A two-electron InP quantum dot in a magnetic field

Two electrons move in a continuous plane with ħω₀ = 5 meV of parabolic confinement and a perpendicular field of 7 T. InP is modelled by one band with m* = 0.08, dielectric constant 12.5 and |g*| = 1.3, taking 1 hartree = 27211.4 meV and μ_B = 0.057884 meV/T as exact. Is the ground state a singlet or a triplet?

Bounds on ε, on energies and on the fields at which levels change order are rounded outwards (lower ones down, upper ones up). Percentages come from the printed bounds.

In meV, ½ħω_c = 0.057884 × 7/0.08 = 5.06485, ħω = √(5² + 5.06485²) = 7.11707, and the effective hartree is 27211.4 × 0.08/12.5² = 13.9322. So the relative motion is p² + r²/4 + λ/r with λ = √(13.9322/7.11707) = 1.39913. If λ/r raises its lowest level of angular momentum m by ε, the energy is 7.11707(2 + m + ε) − 5.06485m, less 1.3 × 0.057884 × 7 = 0.52674 for the triplets of odd m. Only m ≥ 0 can win.

In the free state, Bazley gives ε ≥ min(λ/⟨r⟩, 2), and first order ε ≤ λ⟨r⟩/(2m + 1). The tangent 1/r ≥ 3/2a − r²/2a³ leaves an oscillator.
m | ⟨r⟩ | Bazley | a | tangent | first order
0 | √(π/2) | 1.116 | 1.7 | 1.2345 + 1(√0.4304 − 1), so 0.890 | 1.754
1 | (3/2)√(π/2) | 0.744 | 2.2 | 0.9540 + 2(√0.7372 − 1), so 0.671 | 0.877
2 | (15/8)√(π/2) | 0.595 | 2.6 | 0.8072 + 3(√0.8408 − 1), so 0.558 | 0.658

Now let f be that state times n powers of r. Rayleigh–Ritz gives upper bounds, and the inner projection λ/r ≥ λ|g⟩⟨g|r|g⟩⁻¹⟨g|, on the functions g = (free Hamiltonian − energy)f, gives lower ones.
m | at λ = 0 | simple bounds | n = 8
0 | 14.234 | [22.176, 26.718] | [23.54697, 23.54698]
1 | 15.760 | [21.054, 22.002] | [21.59268, 21.59269]
2 | 18.339 | [22.573, 23.022] | [22.87194, 22.87195]
The tangent at a = 2.9 puts m = 3 above 23.331 even with the Zeeman term, and rises by about 1.6 for each further m. So the ground state is the m = 1 triplet, with the m = 2 singlet 1.27925 to 1.27927 meV higher. The simple bounds already decide among the listed m.

The first five m have these energies at other fields, where a higher m may lie lower.
B (T) | ħω | λ | m = 0 | m = 1 | m = 2 | m = 3 | m = 4
0 | √(25 + 0²) = 5.000 | 1.669 | [17.501, 17.502] | [19.831, 19.832] | [23.777, 23.778] | [28.195, 28.196] | [32.815, 32.816]
1.75 | √(25 + 1.2662²) = 5.1578 | 1.644 | [17.962, 17.963] | [18.988, 18.989] | [21.937, 21.938] | [25.105, 25.106] | [28.742, 28.743]
3.5 | √(25 + 2.532²) = 5.605 | 1.577 | [19.256, 19.257] | [19.154, 19.155] | [21.361, 21.362] | [23.549, 23.550] | [26.482, 26.483]
10.5 | √(25 + 7.597²) = 9.095 | 1.238 | [28.992, 28.993] | [25.539, 25.540] | [26.328, 26.329] | [26.227, 26.228] | [27.993, 27.994]
14 | √(25 + 10.1297²) = 11.2965 | 1.111 | [34.894, 34.895] | [30.151, 30.152] | [30.674, 30.675] | [29.878, 29.879] | [31.514, 31.515]
21 | √(25 + 15.1946²) = 15.9961 | 0.9333 | [47.105, 47.106] | [40.146, 40.147] | [40.461, 40.462] | [38.588, 38.589] | [40.269, 40.270]

These selected pairs of levels provably change order:
m | n | between (T) | width/upper end | time
0 and 1 | 2 | 3.293 and 3.392 | 2.9% | 0.33 s
0 and 1 | 3 | 3.3303 and 3.3318 | 0.045% | 0.27 s
0 and 1 | 4 | 3.33061 and 3.33068 | 0.0021% | 0.25 s
0 and 1 | 6 | 3.33062 and 3.33063 | 0.00030% | 0.24 s
1 and 3 | 8 | 12.88386 and 12.88387 | 7.8×10⁻⁵% | 0.27 s